Which solvable potential comes closest to a Coulomb, logarithmic and linear potential for strangeonium?

In the continuum in three dimensions, H = −2∇² + V(r), in GeV and GeV⁻¹, for two quarks of mass 0.5, with V(r) = −0.25/r + 0.4 ln r + 0.1r. With n radial nodes, bound the levels (n = 0, ℓ = 3), (n = 3, ℓ = 0), (n = 0, ℓ = 6) and (n = 2, ℓ = 3) by pointwise comparison with solvable potentials. Errors, in brackets, are relative to the kinetic energy.

Bounds are rounded outwards (lower ones down, upper ones up). Errors and the gap come from the printed numbers.

Let U be V plus the centrifugal term. If U − W ≥ c everywhere, min–max puts each level above c plus W's level, and U − W ≤ c puts it below. Each c is proved in interval arithmetic, for rounded parameters. Only some of the forms tried are listed. On each side the last is the best, leaving aside any that barely improves on a simpler one. Errors are measured from the middle of the node count's interval.

For n = 0, ℓ = 3, U = −0.25/r + 0.4 ln r + 0.1r + 24/r², and a validated node count gives 2.18049 < E < 2.18050, with a kinetic energy near 0.612.
- The Coulomb form, W = 2[s(s − 1)/r² − b/r], has the level 2[−b²/(2n + 2s)²]. With s = 4 and b = 4.35: W = 24/r² − 8.7/r and U − W ≥ 2.6824, tightest at r ≈ 7.4. Adding 2[−(4.35/8)²] ≈ −0.5913 gives E ≥ 2.091 (15%).
- The Pöschl–Teller form, W = 2[α²s(s − 1)/sinh²(αr) − α²b(b + 1) sech²(αr)], has the level 2[−α²(b − s − 2n)²] if b > s + 2n. With α = 0.079, s = 3.61 and b = 12.8: W = 0.1176066522/sinh²(0.079r) − 2.20482048 sech²(0.079r) and U − W ≥ 3.2305, tightest at r ≈ 5.5. Adding 2[−(0.079·9.19)²] ≈ −1.05418 gives E ≥ 2.1763 (0.69%).
- From below, the search found no gain from moving s away from 4 in the Coulomb form.
- The oscillator form, W = 2[s(s − 1)/r² + b²r²], has the level 2[b(4n + 2s + 1)]. With s = 4 and b = 0.0687: W = 24/r² + 0.00943938r² and U − W ≤ 0.9966, tightest at r ≈ 8.1. Adding 2[0.0687·9] ≈ 1.2366 gives E ≤ 2.234 (8.7%).
- The trigonometric Rosen–Morse form, W = 2[s(s − 1)α²/sin²(αr) − bα cot(αr)], has the level 2[−b²/(2n + 2s)² + α²(n + s)²] inside a wall at π/α. With α = 0.12, s = 4.98 and b = 4.71: W = 0.57082752/sin²(0.12r) − 1.1304 cot(0.12r) and U − W ≤ 1.91843, tightest at r ≈ 5.7 and 9.9. Adding 2[0.5976² − (4.71/9.96)²] ≈ 0.26700 gives E ≤ 2.1855 (0.82%).
- From above, the search found no gain from moving s away from 4 in the oscillator form.
The gap is 1.5%. This is how far the two best curves lie from U:
r | 4.1 | 5.8 | 7.8 | 10 | 13
probability inside r | 2% | 16% | 51% | 84% | 99%
Pöschl–Teller, below | 0.01680 | 0.00018 | 0.00179 | 0.00087 | 0.02728
trigonometric Rosen–Morse, above | 0.02620 | 0.00056 | 0.00228 | 0.00003 | 0.02836

For n = 3, ℓ = 0, U = −0.25/r + 0.4 ln r + 0.1r, and a validated node count gives 2.7102 < E < 2.7103, with a kinetic energy near 0.769.
- Pöschl–Teller, with α = 0.097, s = 0.76 and b = 12: W = −0.0034324032/sinh²(0.097r) − 2.935608 sech²(0.097r) and U − W ≥ 3.1159, tightest at r ≈ 1.0 and 13. Adding 2[−(0.097·5.24)²] ≈ −0.5167 gives E ≥ 2.599 (14%).
- Oscillator, with s = 1 and b = 0.0533: W = 0.00568178r² and U − W ≤ 1.3551, tightest at r ≈ 12. Adding 2[0.0533·15] ≈ 1.5990 gives E ≤ 2.955 (32%).
- Trigonometric Rosen–Morse, with α = 0.14, s = 1.98 and b = 2.74: W = 0.07606368/sin²(0.14r) − 0.7672 cot(0.14r) and U − W ≤ 2.0351, tightest at r ≈ 1.8 and 14. Adding 2[0.6972² − (2.74/9.96)²] ≈ 0.8208 gives E ≤ 2.856 (19%).

For n = 0, ℓ = 6, U = −0.25/r + 0.4 ln r + 0.1r + 84/r², and a validated node count gives 2.91655 < E < 2.91656, with a kinetic energy near 0.795.
- Coulomb, with s = 7 and b = 8.76: W = 84/r² − 17.52/r and U − W ≥ 3.6282, tightest at r ≈ 11. Adding 2[−(8.76/14)²] ≈ −0.7830 gives E ≥ 2.845 (9.0%).
- Pöschl–Teller, with α = 0.05, s = 6.42 and b = 24.4: W = 0.173982/sinh²(0.05r) − 3.0988 sech²(0.05r) and U − W ≥ 4.5309, tightest at r ≈ 14. Adding 2[−(0.05·17.98)²] ≈ −1.616402 gives E ≥ 2.9144 (0.27%).
- Oscillator, with s = 7 and b = 0.054: W = 84/r² + 0.005832r² and U − W ≤ 1.3342, tightest at r ≈ 12. Adding 2[0.054·15] ≈ 1.6200 gives E ≤ 2.955 (4.8%).
- Trigonometric Rosen–Morse, with α = 0.081, s = 8.72 and b = 9.39: W = 0.8833520448/sin²(0.081r) − 1.52118 cot(0.081r) and U − W ≤ 2.50065, tightest at r ≈ 9.2 and 14. Adding 2[0.70632² − (9.39/17.44)²] ≈ 0.41799 gives E ≤ 2.9187 (0.27%).

For n = 2, ℓ = 3, U = −0.25/r + 0.4 ln r + 0.1r + 24/r², and a validated node count gives 2.9940 < E < 2.9941, with a kinetic energy near 0.828.
- Coulomb, with s = 4 and b = 7.22: W = 24/r² − 14.44/r and U − W ≥ 3.3399, tightest at r ≈ 10. Adding 2[−(7.22/12)²] ≈ −0.7240 gives E ≥ 2.615 (46%).
- Pöschl–Teller, with α = 0.059, s = 3.56 and b = 20.3: W = 0.0634488832/sinh²(0.059r) − 3.01029918 sech²(0.059r) and U − W ≥ 4.1076, tightest at r ≈ 4.8 and 15. Adding 2[−(0.059·12.74)²] ≈ −1.1300 gives E ≥ 2.977 (2.1%).
- Oscillator, with s = 4 and b = 0.0504: W = 24/r² + 0.00508032r² and U − W ≤ 1.4482, tightest at r ≈ 13. Adding 2[0.0504·17] ≈ 1.7136 gives E ≤ 3.162 (20%).
- Trigonometric Rosen–Morse, with α = 0.097, s = 5.36 and b = 6.36: W = 0.4397691328/sin²(0.097r) − 1.23384 cot(0.097r) and U − W ≤ 2.3718, tightest at r ≈ 5.0 and 15. Adding 2[0.71392² − (6.36/14.72)²] ≈ 0.6460 gives E ≤ 3.018 (2.9%).

By these comparisons, the step from (n = 0, ℓ = 3) up to (n = 3, ℓ = 0) is between 0.41 and 0.68, which proves their order.